A wire network of seven cells at flux 1/10 per square

1 · · · ·
2 3 3 4 5
3 3 3 · ·
3 3 6 · ·
3 7 · · ·

Equal digits mark the unit squares of one cell, and thin wires follow the cells' outlines. With f = 1/10 flux quanta per square, bound the lowest eigenvalue λ of (−i d/ds − a)², where a is the vector potential along a wire and junctions are Kirchhoff. In a superconductor, λ sets the Little–Parks shift of Tc.

Bounds are rounded outwards (lower ones down, upper ones up). Percentages come from the printed bounds.

From the picture's lower left corner, the junctions are at A(0, 4), B(1, 4), C(3, 4), D(4, 4), E(0, 3), F(3, 3), G(4, 3), H(3, 2), I(2, 1), J(1, 0). A ring of length P whose flux is δ from an integer costs at least (2πδ/P)². Share out each wire's kinetic energy among rings:

cells enclosed | wires | P | flux | level | share | share×level ≥
1 | AB AB′ | 4 | 1/10 | π²/400 | 1/2 | 0.0123
2 | AB AE BE | 4 | 1/10 | π²/400 | 1/2 | 0.0123
3 | BC BE CF EJ FH HI′ IJ′ | 14 | 4/5 | π²/1225 | 1/2 | 0.0040
4 | CD CF DG FG | 4 | 1/10 | π²/400 | 1/2 | 0.0123
5 | DG DG′ | 4 | 1/10 | π²/400 | 1/2 | 0.0123
6 | HI HI′ | 4 | 1/10 | π²/400 | 1/2 | 0.0123
7 | IJ IJ′ | 4 | 1/10 | π²/400 | 1/2 | 0.0123
1, 2, 3, 4, 5, 6, 7 | AB′ AE BC CD DG′ EJ FG FH HI IJ | 20 | 7/5 | π²/625 | 1/2 | 0.0078

No wire's shares may exceed 1 in all, and each wire collects share×level from every ring through it. The phase θ is for later.

wire | cells beside it | ℓ | θ = 2πf∫x dy | share used | cost per probability
AB | 1, 2 | 1 | 0 | 1 | 0.0123 + 0.0123 = 0.0246
AB′ | 1 | 3 | −π/5 | 1 | 0.0123 + 0.0078 = 0.0201
AE | 2 | 1 | 0 | 1 | 0.0123 + 0.0078 = 0.0201
BC | 3 | 2 | 0 | 1 | 0.0040 + 0.0078 = 0.0118
BE | 2, 3 | 2 | −π/5 | 1 | 0.0123 + 0.0040 = 0.0163
CD | 4 | 1 | 0 | 1 | 0.0123 + 0.0078 = 0.0201
CF | 3, 4 | 1 | −3π/5 | 1 | 0.0040 + 0.0123 = 0.0163
DG | 4, 5 | 1 | −4π/5 | 1 | 0.0123 + 0.0123 = 0.0246
DG′ | 5 | 3 | −π | 1 | 0.0123 + 0.0078 = 0.0201
EJ | 3 | 4 | 0 | 1 | 0.0040 + 0.0078 = 0.0118
FG | 4 | 1 | 0 | 1 | 0.0123 + 0.0078 = 0.0201
FH | 3 | 1 | −3π/5 | 1 | 0.0040 + 0.0078 = 0.0118
HI | 6 | 2 | −3π/5 | 1 | 0.0123 + 0.0078 = 0.0201
HI′ | 3, 6 | 2 | −2π/5 | 1 | 0.0040 + 0.0123 = 0.0163
IJ | 7 | 2 | −2π/5 | 1 | 0.0123 + 0.0078 = 0.0201
IJ′ | 3, 7 | 2 | −π/5 | 1 | 0.0040 + 0.0123 = 0.0163

The cheapest wire bounds the whole, so λ ≥ 0.0118, set by BC, EJ and FH. From above, London's trial state has constant modulus. If its phase winds (0, 0, 1, 0, 0, 0, 0) times around the cells, its loop currents 2πj obey Kirchhoff's equations, with lengths as resistances and winding − flux as the source:

4j₁ − j₂ = −1/10
−j₁ + 4j₂ − 2j₃ = −1/10
−2j₂ + 14j₃ − j₄ − 2j₆ − 2j₇ = 1 − 4/5
−j₃ + 4j₄ − j₅ = −1/10
−j₄ + 4j₅ = −1/10
−2j₃ + 4j₆ = −1/10
−2j₃ + 4j₇ = −1/10

Thus j = (−4, −4, 0, −4, −4, −3, −3)/120, and Σj×(right side) = 11/600. Times 4π², over the total length 29, this gives λ ≤ 0.02496. The windings (0, 0, 2, 0, 0, 0, 0) give the next-lowest value, 0.1526.

Solving on each wire gives an exact count. The levels below k² number Σ⌊kℓ/π⌋ plus the negative pivots of the Hermitian matrix with diagonal Σ cot kℓ and off-diagonals −Σexp(iθ)/sin kℓ.

Here every kℓ is below π, so only the pivots count.

k | pivots, A to J | count
0.1563 | 14.7, 9.79, 14.7, 11.9, 3.49, 15.2, 4.38, 7.13, 7.01, 0.0041 | 0
0.1564 | 14.7, 9.78, 14.7, 11.9, 3.49, 15.2, 4.38, 7.12, 7.00, −0.00084 | 1

The count gives 0.024429 ≤ λ ≤ 0.024461. The rings reach 48% of that upper bound, and London's exceeds it by 2.0%.

The three methods at this and other fields:

flux f | rings' bound, best shares | λ | London's bound | windings
1/16 | 0.0141 | 0.0270 to 0.0271 | 0.0277 | (0, 0, 1, 0, 0, 0, 0)
1/10 | 0.0127 | 0.024429 to 0.024461 | 0.0250 | (0, 0, 1, 0, 0, 0, 0)
1/8 | 0.0263 | 0.0458 to 0.0459 | 0.0470 | (0, 0, 1, 0, 0, 0, 0)
3/16 | 0.0404 | 0.0833 to 0.0834 | 0.0898 | (0, 0, 2, 0, 0, 0, 0)
1/4 | 0.0485 | 0.146 to 0.147 | 0.188 | (0, 0, 2, 0, 0, 0, 0)
3/8 | 0.0370 | 0.212 to 0.213 | 0.359 | (0, 0, 4, 0, 0, 0, 0)
1/2 | 0.0494 | 0.224 to 0.225 | 0.444 | (0, 1, 4, 0, 1, 0, 1)